Temple and Schur bounds for Fe₄ as a sulfide-bridged cubane

All 4 sites are Fe²⁺ (s = 2). H = Σ J Sᵢ·Sⱼ over 6 bonds (model values, cm⁻¹):
J = 130 on 2–3
J = 120 on 3–4
J = 100 on 1–2, 1–3, 1–4
J = 80 on 2–4
Bound E(S), the lowest energy of total spin S, and find the ground state's spin.

Bounds are rounded outwards (lower ones down, upper ones up), and the squared elements w and the terms of Schur's sum are rounded up. Errors and differences come from the printed numbers.

With S(…) summing spins, H is H₀ = 80 S₂·S₄ + 120 S(2,4)·S₃ + 100 S₁·S(2,3,4) plus V = 10 S₂·S₃. If S(2,4) and S(2,3,4) have spins a and b, H₀ has Kambe's levels ε = −20 a(a+1) + 10 b(b+1) + 50 S(S+1) − 1140. Also 10 S₂·S₃ ≥ −10×2×(2 + 1) = −60.

By Weyl, a sector's nth level is at least its nth ε − 60; ρ is this bound for n = 2. Its first Kambe state has ⟨H⟩ = η ≥ E, where each bond of V adds J × projection factors × the dot product of the groups it joins. V's squared elements w to other states follow from 6j symbols, and only nonzero ones are listed. Temple gives E ≥ η − Σw/(ρ − η) if η < ρ. The Schur complement gives E ≥ L if L < ρ and Σ w/(ε − 60 − L) ≤ η − L.

S = 0, 5 multiplets: (a, b) = (4, 2) at ε = −1480, (3, 2) at −1320, (2, 2) at −1200, (1, 2) at −1120, …
  η = −1480 + 10×(1/2)×(−10) = −1530, and ρ = −1380.
  To (3, 2) at −1320: w = 10²×9/7 < 128.6
  Temple: E ≥ −1530 − 128.6/150 ≥ −1530.858.
  Schur: L = −1530.853 works, as 128.6/150.853 ≤ 0.8525 ≤ 0.853.

S = 1, 12 multiplets: (a, b) = (4, 2) at ε = −1380, (4, 3) at −1320, (3, 1) at −1260, (3, 2) at −1220, …
  η = −1380 + 10×(1/2)×(−10) = −1430, and ρ = −1380.
  To (3, 2) at −1220: w = 10²×9/7 < 128.6
  Temple: E ≥ −1430 − 128.6/50 ≥ −1432.572.
  Schur: L = −1430.853 works, as 128.6/150.853 ≤ 0.8525 ≤ 0.853.

Diagonalization certifies −1530.71666 ≤ E(0) ≤ −1530.71665. Errors from that upper end, relative to η − E ≈ −1530 + 1530.71665 = 0.71665, with Schur and Ritz keeping the lowest Kambe states exactly:
  Weyl: ≥ −1540 (1295%)
  Temple: ≥ −1530.858 (20%)
  1 state: ≥ −1530.853 (19%), ≤ −1530 (100%)
  2 states: ≥ −1530.71749 (0.12%), ≤ −1530.7114 (0.73%)
  3 states: ≥ −1530.71666 (<0.01%), ≤ −1530.71662 (<0.01%)
Second-order perturbation theory, −1530 − 128.6/160 ≈ −1530.804, is too low by 12% of η − E.

For other spins Weyl gives E(2) ≥ −1240 from (4, 2), E(3) ≥ −940 from (4, 2), E(4) ≥ −540 from (4, 2), and no less for the rest. So S = 0 is lowest, by between −1430.853 + 1530.71665 = 99.86365 and −1430 + 1530.71666 = 100.71666 cm⁻¹.